Bounds on the lowest ²Σu⁺ and ⁴Σu⁺ levels of Li₂H₂⁵⁺ (line with spacings R, 2R and R, R = 1.25 bohr)

Three electrons move in the continuum around fixed nuclei: H(1), Li(1), Li(2) and H(2) lie on a line in that order, with spacings R, 2R and R, where R = 1.25. In atomic units Ĥ = h₁ + h₂ + h₃ + 1/r₁₂ + 1/r₁₃ + 1/r₂₃, with h = −∇²/2 − 1/r_H(1) − 3/r_Li(1) − 3/r_Li(2) − 1/r_H(2). Energies omit the nuclear repulsion, 2·3/1.25 + 9/2.5 + 2·3/3.75 + 1/5 = 10.2. The point group is D∞h, of whose rotations about the z axis only multiples of 45° are used to sort the states. In each of the sectors ²Σu⁺ (transforming like z) and ⁴Σu⁺, the levels are E₀ ≤ E₁ ≤ …, with each multiplet counted once. Enclose E₀.

Bounds are rounded outwards (lower ones and ρ down, upper ones up). Percentage gaps come from the printed numbers.

The simplest bound unites the centres. With the hydrogen-like g_A = −∇²/2 − 8/r_A, h = (1/8)g_H(1) + (3/8)g_Li(1) + (3/8)g_Li(2) + (1/8)g_H(2), so dropping the repulsion and filling each g's shells gives at least −72 for doublets (1s² 2s) and −48 for quartets (1s 2s 2p). The states of h below −1.67 are counted by the eigenvalues above 1 of its Birman–Schwinger kernel. Expanding that in 2024 Sturmians, with a bound on the rest, shows that eigenvalue number 24 is at most 0.98, so there are only 23: 5×σg + 4×σu + 3×πu + 2×πg + δg + δu. Gaussian orbitals |i⟩ approximate those, and 2×σu + 2×σg + πu + πg more allow for correlation. Bounds on their residuals prove h ≥ Σ eᵢ|i⟩⟨i| − 1.67(1 − P), where P projects on all 31. These are the main ones used below, with their radius about the centre of charge, their mean inverse distance from each kind of centre (which shows where they sit) and their e:

orbital | √⟨r²⟩ | ⟨1/r_H(1)⟩ | ⟨1/r_Li(1)⟩ | e
1σg | 1.37 | 0.53 | 1.69 | −6.796
1σu | 1.39 | 0.54 | 1.72 | −6.753
2σg | 1.62 | 0.57 | 0.72 | −3.682
2σu | 2.46 | 0.83 | 0.64 | −3.316
1πu | 1.8 | 0.41 | 0.64 | −3.218
3σg | 2.3 | 0.62 | 0.70 | −3.170
1πg | 2.0 | 0.46 | 0.64 | −2.890
4σg | 2.5 | 0.46 | 0.49 | −2.245
1δg | 2.4 | 0.33 | 0.44 | −2.128
5σg | 3.8 | 0.36 | 0.37 | −1.750

Without repulsion a configuration has its bare energy, the sum of its e. Bazley's projection restores part of the repulsion: by Cauchy–Schwarz, 1/r₁₂ is at least the operator that is (Q r₁₂ Q)⁻¹ on a set Q of orbital pairs and 0 elsewhere. One use of it is to split Ĥ into pairs, as half the sum of hᵢ + hⱼ + 2/rᵢⱼ. Each term is then above −12.759 (³Σu⁺) as a triplet and −12.760 (¹Σg⁺) as a singlet. That gives (3/4)(−12.759 − 12.760) ≥ −19.140 for doublets, which have on average 3/2 pairs of each kind, and (3/2)(−12.759) ≥ −19.139 for quartets, whose three pairs are all triplets. With the three projected repulsions kept together, a state with an electron outside P is only known to lie above the other two electrons' bound plus that electron's −1.67. That is a ceiling on the bounds, at −13.155 − 1.67 = −14.825 for doublets and −13.153 − 1.67 = −14.823 for quartets. With all pairs in Q, the sectors with the lowest bounds are:

sector | lowest configuration | bare | configurations | E₀ ≥
²Σu⁺ | (1σg)² 1σu | −6.796 − 6.796 − 6.753 = −20.345 | 757 | −18.000
²Σg⁺ | 1σg (1σu)² | −6.796 − 6.753 − 6.753 = −20.302 | 758 | −17.938
²Πu | (1σg)² 1πu | −6.796 − 6.796 − 3.218 = −16.810 | 974 | −15.261
²Πg | 1σg 1σu 1πu | −6.796 − 6.753 − 3.218 = −16.767 | 972 | −15.228
²Δg | (1σg)² 1δg | −6.796 − 6.796 − 2.128 = −15.720 | 591 | ceiling
⁴Σu⁺ | 1σg 1σu 2σg | −6.796 − 6.753 − 3.682 = −17.231 | 312 | −15.636
⁴Σg⁺ | 1σg 1σu 2σu | −6.796 − 6.753 − 3.316 = −16.865 | 302 | −15.464
⁴Πg | 1σg 1σu 1πu | −6.796 − 6.753 − 3.218 = −16.767 | 456 | −15.273
⁴Πu | 1σg 1σu 1πg | −6.796 − 6.753 − 2.890 = −16.439 | 447 | −14.982
⁴Δu | 1σg 1σu 1δg | −6.796 − 6.753 − 2.128 = −15.677 | 266 | ceiling

The next bare energies in ²Σu⁺ are 1σg 1σu 2σg at −17.231, (1σg)² 2σu at −16.908 and (1σu)² 2σu at −16.822. The next bare energies in ⁴Σu⁺ are 1σg 1σu 3σg at −16.719, 1σg 1σu 4σg at −15.794 and 1σg 1σu 5σg at −15.299. With Q limited to pairs of the lowest orbitals (25 s in all), the ceiling and the first two levels' bounds are:

orbitals | ²Σu⁺ ceiling | E₀ ≥ | E₁ ≥ | ⁴Σu⁺ ceiling | E₀ ≥ | E₁ ≥
2 | −14.836 | −18.201 | −16.847 | −14.834 | −16.847 | −16.335
3 | −14.830 | −18.187 | −16.477 | −14.828 | −16.329 | −15.803
4 | −14.829 | −18.180 | −16.328 | −14.827 | −16.328 | −15.712
7 | −14.828 | −18.146 | −15.660 | −14.827 | −15.710 | −15.403
11 | −14.827 | −18.125 | −15.627 | −14.825 | −15.684 | −15.371
23 | −14.827 | −18.115 | −15.610 | −14.825 | −15.670 | −15.360
27 | −14.825 | −18.064 | −15.578 | −14.823 | −15.646 | −15.331
31 | −14.825 | −18.000 | −15.568 | −14.823 | −15.636 | −15.313

For a normalized ψ of K symmetrized correlated Gaussians, λ = ⟨Ĥ⟩ is an upper bound and r = (Ĥ − λ)ψ is the residual. If λ < ρ ≤ E₁, then (Ĥ − E₀)(Ĥ − ρ) ≥ 0, which gives Temple's E₀ ≥ λ − ‖r‖²/(ρ − λ). Even with half its kinetic energy, h is certified to stay above −14. So with T the electrons' kinetic energy and any s > 0, Ĥ + c ≥ (T + s)/2 for c = 42 + s/2. Dividing the product by Ĥ + c discounts the residual's short wavelengths, and gives the weighted bound E₀ ≥ λ − μ(ρ + c)/(ρ − λ) for a certified μ ≥ 2⟨r|(T + s)⁻¹|r⟩. Both norms are rounded up far enough to cover the rounding of λ.

²Σu⁺ has ρ = −15.568, s = 10 and c = 47:

K | λ | ‖r‖² | μ | Temple's bound | weighted bound | seconds
4 | −17.570 | 48.7 | 0.414 | −41.9 | −24.070 | 0.2
8 | −17.744 | 35.4 | 0.141 | −34.1 | −19.781 | 0.4
16 | −17.802 | 21.8 | 0.0406 | −27.57 | −18.374 | 1.0
32 | −17.820 | 12.7 | 0.0128 | −23.46 | −17.999 | 3.2
64 | −17.8249 | 6.41 | 0.00259 | −20.67 | −17.8610 | 13
128 | −17.82595 | 3.20 | 0.000552 | −19.25 | −17.83364 | 51
256 | −17.82615 | 1.66 | 9.62×10⁻⁵ | −18.562 | −17.82749 | 200

In the last row ρ − λ = 2.25815, so the weighted bound subtracts 9.62×10⁻⁵·31.432/2.25815 ≤ 0.00134.

⁴Σu⁺ has ρ = −15.313, s = 10 and c = 47:

K | λ | ‖r‖² | μ | Temple's bound | weighted bound | seconds
4 | −15.270 | 32.5 | 0.225 | no bound | no bound | 0.2
8 | −15.448 | 30.3 | 0.190 | −239.9 | −60.045 | 0.4
16 | −15.552 | 22.6 | 0.0761 | −110.2 | −25.642 | 1.0
32 | −15.586 | 12.5 | 0.0236 | −61.4 | −18.326 | 3.4
64 | −15.597 | 7.15 | 0.00566 | −40.8 | −16.229 | 13
128 | −15.599 | 3.16 | 0.00109 | −26.7 | −15.720 | 52
256 | −15.5997 | 1.56 | 0.000229 | −21.05 | −15.6251 | 190

In the last row ρ − λ = 0.2867, so the weighted bound subtracts 0.000229·31.687/0.2867 ≤ 0.0254.

Here are the lower bounds together. In brackets is each one's gap to the best upper bound, relative to the ionization energy (the ion's ground energy, from a separate trial function, less this level's upper bound: −13.142 + 17.826 = 4.684 for ²Σu⁺) and the mean electron repulsion (1.539 for ⁴Σu⁺).

method | ²Σu⁺ | ⁴Σu⁺
united centres | −72 (1157%) | −48 (2105%)
bare | −20.345 (54%) | −17.231 (106%)
pairs | −19.140 (28%) | −19.139 (230%)
Bazley, 31 orbitals | −18.000 (3.7%) | −15.636 (2.4%)
Temple | −18.562 (16%) | −21.05 (354%)
weighted | −17.82749 (0.029%) | −15.6251 (1.7%)
E₀ ∈ | [−17.82749, −17.82615] | [−15.6251, −15.5997]

⁴Σu⁺ − ²Σu⁺ is in [2.20105, 2.22779], and the first row whose bound on ⁴Σu⁺ proves that order is "bare". Adding 10.2 for the centres puts ²Σu⁺ above −7.628, at least 4.094 above separated ground-state Li⁺ + Li²⁺ + H⁺ + H⁺ (at most −(3 − 5/16)² − 9/2 ≤ −11.722, by a screened 1s² trial function). Adding 10.2 for the centres puts ⁴Σu⁺ above −5.426, at least 4.074 above separated ground-state Li²⁺ + Li²⁺ + H + H⁺ (−9/2 − 9/2 − 1/2 = −9.5). With only ²Σg⁺ ≥ −17.938 from Bazley's projection, this does not prove ²Σu⁺ to be the lowest doublet. The lowest quartet is ⁴Σu⁺, as the same methods give ⁴Σg⁺ ≥ −15.464, ⁴Πg ≥ −15.273, ⁴Πu ≥ −14.982 and at least −14.823 in every other sector. The last trial functions have these means, which are not bounds (Σ runs over the electrons or their pairs, and equivalent centres are averaged):

state | kinetic energy | r₁₂ | Σ1/rᵢⱼ | Σ1/r_H(1) | Σ1/r_Li(1)
²Σu⁺ | 11.668 | 2.04 | 2.347 | 1.626 | 4.765
⁴Σu⁺ | 10.295 | 2.38 | 1.539 | 1.752 | 3.989